The lowest δ level of charges 3 and −2 at R = 2.2, by local energies

In atomic units and in the 3D continuum, one electron has h = −∇²/2 − 3/r₁ + 2/r₂, with the two centres fixed 2.2 apart. Bound its lowest energy E with angular momentum 2 about the axis.

Final and intermediate bounds are rounded outwards (lower ones down, upper ones up), with their coefficients and those of P rounded in the safe direction. Gaps come from the printed bounds.

1. One centre. Dropping 2/r₂ leaves an atom, whose lowest level here has n = 3: E ≥ −3²/18 = −0.5.

2. Separation. Put ξ = (r₁ + r₂)/2.2, η = (r₂ − r₁)/2.2, x = (1 − η)/2 and ψ = ρ²e^(2iφ)·(ξ + c)^σ·e^(βη − pξ)P(x), with σ = 2.2/(2p) − 3. Then hψ/ψ + 2p²/2.2² = (GP/P − f)/(2r₁r₂), where y = 1/(ξ + c),
f = σ[2pc + σ + 5 − 2(p(c² − 1) + c(σ + 2))y + (σ − 1)(c² − 1)y²] and GP = x(1 − x)(4(p² − β²)P + 4βP′ − P″) + (1 − 2x)((6β − 11)P − 3P′).
By Barta's inequality, P > 0 and GP ≥ P·max f prove that h, at angular momentum 2, is at least −2p²/R², with R the distance between the centres. P comes from the power series, and a polynomial is nonnegative on [0, 1] if its coefficients' running sums are. Here ρ and φ are cylindrical coordinates.
At p = 0.59, σ = 2.2/1.18 − 3 ≈ −1.1356, and c = 0.7 gives f ≤ −5.326 + 0.691y − 1.236y² ≤ −5.229 for 0 < y ≤ 1/1.7.
With β = 1, P = 1 has GP + 5.229P = 0.229 + 7.3924x + 2.6076x², with running sums 0.229, 7.6214, 10.229.
So E ≥ −2·0.59²/2.2² ≥ −0.143843.
At p = 0.48, σ = 2.2/0.96 − 3 ≈ −0.70833, and c = 0.5 gives f ≤ −3.379 + 0.405y − 0.907y² ≤ −3.333 for 0 < y ≤ 1/1.5.
With β = 0.95, P = 1 − 0.7x has GP + 3.333P = 0.133 + 2.4285x − 0.18972x² − 1.88188x³, with running sums 0.133, 2.5615, 2.37178, 0.4899.
So E ≥ −2·0.48²/2.2² = −288/3025 ≥ −0.095207.
At p = 0.449, σ = 2.2/0.898 − 3 ≈ −0.55011, and c = 0.44 gives f ≤ −2.6652 + 0.3036y − 0.6876y² ≤ −2.6316 for 0 < y ≤ 1/1.44.
With β = 0.9, P = 1 − 0.99x + 0.27x² has GP + 2.6316P = 0.0016 + 0.04112x + 2.24138804x² − 1.98633096x³ + 0.65707092x⁴, with running sums 0.0016, 0.04272, 2.28410804, 0.29777708, 0.954848.
So E ≥ −2·0.449²/2.2² ≥ −0.083307.
At p = 0.4376, σ = 2.2/0.8752 − 3 ≈ −0.48629, and c = 0.42 gives f ≤ −2.37371 + 0.26781y − 0.59526y² ≤ −2.34358 for 0 < y ≤ 1/1.42.
With β = 0.95, P = 1 − 0.986x + 0.126x² + 0.086x³ has GP + 2.34358P = 0.00158 + 0.00020516x + 0.00252465056x² + 0.00559212448x³ + 0.0449609984x⁴ + 0.24458614656x⁵, with running sums 0.00158, 0.00178516, 0.00430981056, 0.00990193504, 0.05486293344, 0.29944908.
So E ≥ −2·0.4376²/2.2² ≥ −0.079130.
At p = 0.4373, σ = 2.2/0.8746 − 3 ≈ −0.48456, and c = 0.42 gives f ≤ −2.36601 + 0.26780y − 0.59247y² ≤ −2.33574 for 0 < y ≤ 1/1.42.
With β = 0.95, P = 1 − 0.9881x + 0.125x² + 0.0844x³ − 0.0023x⁴ − 0.0018x⁵ has GP + 2.33574P = 0.00004 + 0.000530466x + 0.000680789404x² + 0.000923651596x³ + 0.000047836504x⁴ + 0.138383656628x⁵ + 0.01369746258x⁶ − 0.005121134712x⁷, with running sums 0.00004, 0.000570466, 0.001251255404, 0.002174907, 0.002222743504, 0.140606400132, 0.154303862712, 0.149182728.
So E ≥ −2·0.4373²/2.2² ≥ −0.079022.

3. A trial state. Take ρ²e^(2iφ)·e^(−0.51ξ)Y with Y = 1 + 1.8η + 1.2η². The volume element is (ξ² − η²)dξ dη. So for charges Z₁ and Z₂ and a decay rate w in ξ, ⟨h⟩ = 2⟨w²(ξ² − 1) + (1 − η²)Y′²/Y² − R(Z₁ + Z₂)ξ − R(Z₁ − Z₂)η⟩/(R²⟨ξ² − η²⟩), with separate averages over ξ and η. The prefactor is harmonic, so it only changes the weights. The weight (ξ² − 1)²e^(−1.02ξ) on ξ > 1 gives ⟨ξ⟩ ≈ 5.19214 and ⟨ξ²⟩ ≈ 31.5420. Also
Y² = 1 + 3.6η + 5.64η² + 4.32η³ + 1.44η⁴ and (1 − η²)Y′² = 3.24 + 8.64η + 2.52η² − 8.64η³ − 5.76η⁴.
The weight (1 − η²)²Y² has mean 2624/2625 on |η| < 1, and gives ⟨η⟩ = 63/164, ⟨η²⟩ = 213/902 and ⟨(1 − η²)Y′²/Y²⟩ = 291/164. So
⟨h⟩ ≈ 2(0.51²·30.542 + 1.77439 − 2.2·5.19214 − 11·0.384146)/(2.2²(31.5420 − 0.236142)), and ⟨h⟩ ≤ −0.078272.

Result: −0.079022 ≤ E ≤ −0.078272. Relative to the trial state's total binding, 0.078272, the gaps are 539% (one centre), 83.8% (P of degree 0), 21.6% (P of degree 1), 6.4% (P of degree 2), 1.1% (P of degree 3) and 0.96% (P of degree 5). Numerical separation gives −0.078894 (uncertified), 0.000128 above the lower bound and 0.000622 below the upper. At p = 0.4373, the best functions of ξ and η would have max f ≈ −2.340402 and min GP/P ≈ −2.330960 (uncertified), where the proof has −2.33574 for both.
With the centres' own energy −6/2.2, the total lies between −2.806295 and −2.805544, at least 2.305544 below the separated limit −1/2.

Second case. One electron has h = −∇²/2 − 3/r₁ + 2/r₂, with the two centres fixed 5.5 apart.

1. One centre. As in the last case.

2. Separation. Put ξ = (r₁ + r₂)/5.5, η = (r₂ − r₁)/5.5, x = (1 − η)/2 and ψ = ρ²e^(2iφ)·(ξ + c)^σ·e^(βη − pξ)P(x), with σ = 5.5/(2p) − 3. Then hψ/ψ + 2p²/5.5² = (GP/P − f)/(2r₁r₂), where y = 1/(ξ + c),
f = σ[2pc + σ + 5 − 2(p(c² − 1) + c(σ + 2))y + (σ − 1)(c² − 1)y²] and GP = x(1 − x)(4(p² − β²)P + 4βP′ − P″) + (1 − 2x)((6β − 27.5)P − 3P′).
At p = 1.86, σ = 5.5/3.72 − 3 ≈ −1.5215, and c = 0.92 gives f ≤ −10.499 + 0.471y − 0.589y² ≤ −10.404 for 0 < y ≤ 1/1.92.
With β = 2.9, P = 1 has GP + 10.404P = 0.304 + 0.3984x + 19.8016x², with running sums 0.304, 0.7024, 20.504.
So E ≥ −2·1.86²/5.5² ≥ −0.22874.
At p = 1.76, σ = 5.5/3.52 − 3 = −1.4375, and c = 0.9 gives f ≤ −9.675 + 0.495y − 0.665y² ≤ −9.582 for 0 < y ≤ 1/1.9.
With β = 3, P = 1 − 0.6x² has GP + 9.582P = 0.082 + 0.1904x + 0.7604x² + 17.16576x³ − 14.16576x⁴, with running sums 0.082, 0.2724, 1.0328, 18.19856, 4.0328.
So E ≥ −2·1.76²/5.5² = −0.2048.
At p = 1.736, σ = 5.5/3.472 − 3 ≈ −1.4159, and c = 0.896 gives f ≤ −9.4794 + 0.5127y − 0.6745y² ≤ −9.3819 for 0 < y ≤ 1/1.896.
With β = 2.9, P = 1 − 0.24x − 0.68x² − 0.01x³ + 0.45x⁴ has GP + 9.3819P = 0.0019 + 0.003128x + 0.04397584x² + 0.15667604x³ + 22.44076028x⁴ − 21.71919936x⁵ + 9.7133472x⁶, with running sums 0.0019, 0.005028, 0.04900384, 0.20567988, 22.64644016, 0.9272408, 10.640588.
So E ≥ −2·1.736²/5.5² ≥ −0.19926.

3. A trial state. Take ρ²e^(2iφ)·e^(−2.2ξ)Y with Y = 1 + 4.2η + 10η² + 8.5η³. The weight (ξ² − 1)²e^(−4.4ξ) on ξ > 1 gives ⟨ξ⟩ = 35293/19558 and ⟨ξ²⟩ ≈ 3.46072. Also
Y² = 1 + 8.4η + 37.64η² + 101η³ + 171.4η⁴ + 170η⁵ + 72.25η⁶ and (1 − η²)Y′² = 17.64 + 168η + 596.56η² + 852η³ + 36.05η⁴ − 1020η⁵ − 650.25η⁶.
The weight (1 − η²)²Y² has mean about 8.588214 on |η| < 1, and gives ⟨η⟩ ≈ 0.601704, ⟨η²⟩ ≈ 0.402863 and ⟨(1 − η²)Y′²/Y²⟩ ≈ 5.62041. So
⟨h⟩ ≈ 2(2.2²·2.46072 + 5.62041 − 5.5·1.80453 − 27.5·0.601704)/(5.5²(3.46072 − 0.402863)), and ⟨h⟩ ≤ −0.19332.

Result: −0.19926 ≤ E ≤ −0.19332. Relative to the trial state's total binding, 0.19332, the gaps are 159% (one centre), 18.3% (P of degree 0), 5.9% (P of degree 2) and 3.1% (P of degree 4). Numerical separation gives −0.19692 (uncertified). At p = 1.736, the best functions of ξ and η would have max f ≈ −9.38440 and min GP/P ≈ −9.27804 (uncertified), where the proof has −9.3819 for both.
With the centres' own energy −6/5.5, the total lies between −1.29017 and −1.28422, at least 0.78422 below the separated limit −1/2.